Particular solutions in a convex quadrilateral

The vertices are A(0, 0), B(4, 0), C(3, 1) and D(0, 3), anticlockwise. Enclose the lowest eigenvalues of the continuum −∇² with hard walls.

Bounds are rounded outwards (lower ones down, upper ones up), and the relative error ε is rounded up.

In polar coordinates about a corner, with θ = 0 on the next side and continuous across the polygon, write [ν] = J_ν(1.95r) sin νθ. If ν is a multiple of 180°/angle, this vanishes on both adjacent sides. The sum u of the terms below solves −∇²u = 1.95²u exactly, and is fitted to be small on the walls. Every fit starts from an accurate finite-element estimate of the level.

corner | angle | terms | r, θ at (1.2, 1) | value there
A | 90° | 0.41[2] + 0.08[4] + 0.17[6] | 1.562, 39.8° | 0.198
B | 45° | none | 2.973, 25.3° | 0
C | 168.69° | 0.23[1.067] − 0.21[2.134] − 0.21[3.201] + 0.25[4.268] − 0.21[5.335] | 1.800, 33.7° | −0.116
D | 56.31° | 2.15[3.197] − 0.66[6.393] | 2.332, 31.0° | 0.915

side | u at its midpoint, corner by corner | proved bound on its size along the side
AB | 0.1154 − 0.1162 = −0.0008 | 0.0070
BC | 0.0151 − 0.0181 = −0.0030 | 0.0087
CD | 0.0057 | 0.0069
DA | −0.0003 | 0.0058

On the disc of radius 0.95 about (1.2, 1), the angular mean of u is 0.997 J₀(1.95r), whose square integrates to 0.997²π×0.95²(J₀² + J₁²), with J₀ = 0.309 and J₁ = 0.582 at the rim. So ‖u‖ ≥ 1.10. Then ε = (wall maximum)√area/‖u‖ ≤ 0.0087√6.5/1.10 ≤ 0.021, and Moler–Payne puts a level between 1.95²/(1 ± ε), in [3.72, 3.89]. It is λ₁, since finite elements prove λ₂ ≥ 7.25. Longer sums, with the wavenumber refitted, give:

terms | relative error ε | lower | upper | time
16 | 0.0049 | 3.791 | 3.830 | 0.1 s
24 | 0.00016 | 3.8098 | 3.8111 | 0.2 s
32 | 8.4×10⁻⁶ | 3.810437 | 3.810502 | 0.2 s
40 | 1.7×10⁻⁶ | 3.810463 | 3.810477 | 0.3 s
48 | 2.0×10⁻⁷ | 3.8104690 | 3.8104706 | 0.3 s

With one corner left out and all 32 terms placed at the others, ε is 0.0042 without C (ν = 1.067), 0.00011 without B (ν = 4), 4.5×10⁻⁵ without A (ν = 2) and 2.6×10⁻⁵ without D (ν = 3.197).

Higher levels are enclosed in the same way, and numbered by finite-element bounds on their neighbours.

level | the one before ≤ | the next ≥ | ε, 48 terms | enclosure
2 | 3.82 | 10.1 | 1.1×10⁻⁶ | 7.315798 to 7.315815
3 | 7.32 | 11.9 | 1.2×10⁻⁶ | 10.230185 to 10.230211
4 | 10.3 | 15.3 | 5.8×10⁻⁵ | 12.0887 to 12.0902